Nine neutrons in the 0j15/2 shell with pairing and a quadrupole force: bounds on the ground state

Nine neutrons occupy one j = 15/2 orbit, a finite basis of 16 states. In MeV,
H = −1.5 n₀ − 0.86 n₂ − 0.56 n₄ − 0.17 n₆ + 0.22 n₈ + 0.48 n₁₀ + 0.43 n₁₂ − 0.14 n₁₄,
where n_J counts the pairs of angular momentum J = 0, 2, …, 14. The pair energies are those of a quadrupole–quadrupole attraction, rounded, with a further 0.5 MeV of attraction for J = 0. Bound E, the lowest of the 468 levels with any total spin I.

After allowing for any numerical error, bounds are rounded outwards (lower ones down, upper ones up), and the certificate's collected terms down. Gaps and percentages come from the printed numbers.

⟨H⟩ depends only on the mean n_J ≥ 0, so minimizing it under any conditions that every state obeys bounds E from below. There are 9·8/2 = 36 pairs, so E ≥ 36·(−1.5) = −54. That minimum has n₀ = 36.

The square of the rank-k multipole operator (k = 1, …, 15) can't be negative. Recoupled into pairs, it is G_k = 9 + 2 Σ R_k(J) n_J ≥ 0, with R_k(J) = −16{15/2 15/2 J; 15/2 15/2 k} (a 6j symbol). The seven holes form pairs too. In a channel of w = 2J + 1 states, reordering the operators counts h_J = n_J + w(1 − 2·9/16) ≥ 0 of them, so n₀ ≥ 1/8, n₂ ≥ 5/8, n₄ ≥ 9/8, n₆ ≥ 13/8, n₈ ≥ 17/8, n₁₀ ≥ 21/8, n₁₂ ≥ 25/8 and n₁₄ ≥ 29/8. With v particles unpaired (the seniority), the quasi-spin Casimir gives n₀ = (9 − v)(9 − v)/32. The levels divide into 1 with v = 1, 27 with v = 3, 162 with v = 5 and 278 with v = 7, so n₀ ≤ 2.

Of these 24 inequalities the minimum violates 16. Each step imposes the violated one that raises the bound most. Only the closest runners-up are named, and bounds come from the unrounded minima.
1. G₁₅ ≈ 9 − 2 n₀ − 1.3725 n₂ − 0.5635 n₄ − 0.1342 n₆ − 0.0175 n₈ − 0.0011 n₁₀ − 3×10⁻⁵ n₁₂ − 2×10⁻⁷ n₁₄ is −63 there. Imposing G₁₅ ≥ 0 gives E ≥ −11.75, at n₄ ≈ 15.97 and n₁₄ ≈ 20.03. In its place, G₃ (which was −63) would give −20.97, G₁ (which was −63) would give −27.99 and G₅ (which was −63) would give −32.03.
2. G₄ = 9 + (529074 n₀ + 297882 n₂ − 57214 n₄ − 233478 n₆ − 82278 n₈ + 179010 n₁₀ + 85722 n₁₂ − 248430 n₁₄)/264537 is −13.3 there. Imposing G₄ ≥ 0 gives E ≥ −6.71, at n₀ ≈ 4.50, n₁₀ ≈ 7.18 and n₁₄ ≈ 24.33. In its place, n₁₂ ≥ 25/8 would give −9.97, n₁₀ ≥ 21/8 would give −10.12 and n₈ ≥ 17/8 would give −10.96.
3. G₁₁ ≈ 9 − 2 n₀ + 1.0073 n₂ − 0.7545 n₄ + 0.5643 n₆ − 0.1978 n₈ − 0.6286 n₁₀ − 0.1167 n₁₂ − 0.0035 n₁₄ is −4.6 there. Imposing G₁₁ ≥ 0 gives E ≥ −6.34, at n₀ ≈ 3.18, n₂ ≈ 1.91, n₁₀ ≈ 7.12 and n₁₄ ≈ 23.79. In its place, n₈ ≥ 17/8 would give −6.41.
4. G₃ = 9 − (881790 n₀ + 642694 n₂ + 194470 n₄ − 236642 n₆ − 400722 n₈ − 164970 n₁₀ + 294294 n₁₂ + 248430 n₁₄)/440895 is −10.9 there. Imposing G₃ ≥ 0 gives E ≥ −5.87, at n₂ ≈ 1.90, n₄ ≈ 10.43, n₆ ≈ 3.72, n₁₀ ≈ 8.12 and n₁₄ ≈ 11.82. In its place, G₅ (which was −23) would give −5.99.
5. Imposing n₁₂ ≥ 25/8 gives E ≥ −5.58, at n₂ ≈ 1.172, n₄ ≈ 11.883, n₆ ≈ 5.140, n₁₀ ≈ 5.917, n₁₂ = 25/8 and n₁₄ ≈ 8.763. In its place, n₈ ≥ 17/8 would give −5.70.
6. G₁ = 9 − (510 n₀ + 486 n₂ + 430 n₄ + 342 n₆ + 222 n₈ + 70 n₁₀ − 114 n₁₂ − 330 n₁₄)/255 is −9.05 there. Imposing G₁ ≥ 0 gives E ≥ −5.39, at n₀ ≈ 2.89, n₄ ≈ 3.57, n₆ ≈ 9.02, n₁₀ ≈ 5.75, n₁₂ = 25/8 and n₁₄ ≈ 11.65. In its place, n₈ ≥ 17/8 would give −5.41.
7. Imposing n₀ ≤ 2 gives E ≥ −5.22, at n₀ = 2, n₂ ≈ 0.731, n₄ ≈ 5.93, n₆ ≈ 4.32, n₈ ≈ 4.04, n₁₀ ≈ 3.96, n₁₂ = 25/8 and n₁₄ ≈ 11.89. In its place, n₂ ≥ 5/8 would give −5.25.
8. G₅ = 9 − (25194 n₀ + 9386 n₂ − 8758 n₄ − 7462 n₆ + 6738 n₈ + 4914 n₁₀ − 9438 n₁₂ + 11154 n₁₄)/12597 is −0.76 there. Imposing G₅ ≥ 0 gives E ≥ −5.12, at n₀ = 2, n₂ ≈ 0.580, n₄ ≈ 5.95, n₆ ≈ 4.86, n₈ ≈ 3.23, n₁₀ ≈ 4.45, n₁₂ = 25/8 and n₁₄ ≈ 11.81.
9. Imposing n₂ ≥ 5/8 gives E ≥ −5.12, at n₀ = 2, n₂ = 5/8, n₄ ≈ 5.82, n₆ ≈ 5.00, n₈ ≈ 3.15, n₁₀ ≈ 4.47, n₁₂ = 25/8 and n₁₄ ≈ 11.81.
Now all 24 hold, and G₁₅ and G₁₁ are no longer tight. For a certificate, subtract the conditions with rounded multipliers, collect terms, and give all 36 pairs the lowest coefficient:
H ≥ H − 0.3407 G₄ − 0.5333 G₃ − 0.2427 h₁₂ − 0.3172 G₁ − 0.3997 (2 − n₀) − 0.1353 G₅ − 0.0493 h₂
≥ −11.9487 + 0.1899 n₀ + 0.1898 n₂ + 0.1897 n₄ + 0.1897 n₆ + 0.1897 n₈ + 0.1897 n₁₀ + 0.1896 n₁₂ + 0.1897 n₁₄
≥ −11.9487 + 36·0.1896 ≥ −5.13. The unrounded certificate, which isn't printed, proves the stronger −5.12.
Leaving out one group at a time, the linear program falls to −16.91 without the odd-rank G_k, to −6.23 without the even-rank G_k, to −5.32 without the hole pairs and to −5.24 without seniority.

Trial states in this sector bound E from above. The one of seniority 1, with n_J ≈ 2.00, 1.43, 2.57, 3.71, 4.86, 6.00, 7.14, 8.29, gives E ≤ −0.43. The best vector in 468 determinants (30 ms), with n_J ≈ 1.38, 1.34, 3.92, 4.24, 4.67, 4.85, 6.12, 9.49, gives E ≤ −1.48. The best vector's excess of 3.65 MeV over −5.13 comes from the certificate's terms (multiplier times value in the unrounded state), led by 0.3407·3.60 for G₄ (34%), 0.5333·1.45 for G₃ (21%), 0.2427·2.99 for h₁₂ (20%), 0.3172·1.00 for G₁ (9%) and 0.1353·2.26 for G₅ (8%).

For O of the form a†a†a† (T1) or a†a†a (T2), the three-body terms of O†O + OO† ≥ 0 cancel, which leaves 40 matrix conditions on the n_J, of size ≤ 8. Step 9 violates 28, above all T2 at rank 9/2. That one implies 11 n₀ + 15 n₂ + 20 n₄ + 18 n₆ + 5 n₈ + 9 n₁₀ + 102 n₁₂ − 82 n₁₄ ≥ 0, where step 9 has −356, and this cut alone gives −4.03. With all 40, a minimum (uncertified) has n_J ≈ 1.86, 1.04, 4.45, 4.13, 4.74, 4.34, 5.78, 9.65.
conditions | E ≥ | gap | time
sum rules | −54.00 | 1412% | <1 ms
linear program | −5.12 | 98% | 4 ms
+ T1 | −3.02 | 41% | 30 ms
+ T2 | −2.63 | 31% | 90 ms
Gaps to the upper bound are shares of the 3.72 MeV of binding below 2.24, the mean energy of all states. So −2.63 ≤ E ≤ −1.48 MeV, with the lower bound from the T2 row, whose own certificate isn't printed.

Adding ⟨H⟩ ≤ −1.48 and extremizing each n_J encloses its mean in the true lowest state.
J | linear program | + T1, T2
0 | 0.12 to 2.00 | 0.12 to 2.00
2 | 0.62 to 5.31 | 0.81 to 3.98
4 | 1.12 to 8.63 | 2.09 to 5.85
6 | 1.62 to 9.22 | 2.81 to 6.52
8 | 2.12 to 9.63 | 2.68 to 7.07
10 | 2.62 to 9.22 | 3.69 to 7.14
12 | 3.12 to 9.21 | 4.97 to 7.31
14 | 8.12 to 13.09 | 8.48 to 10.28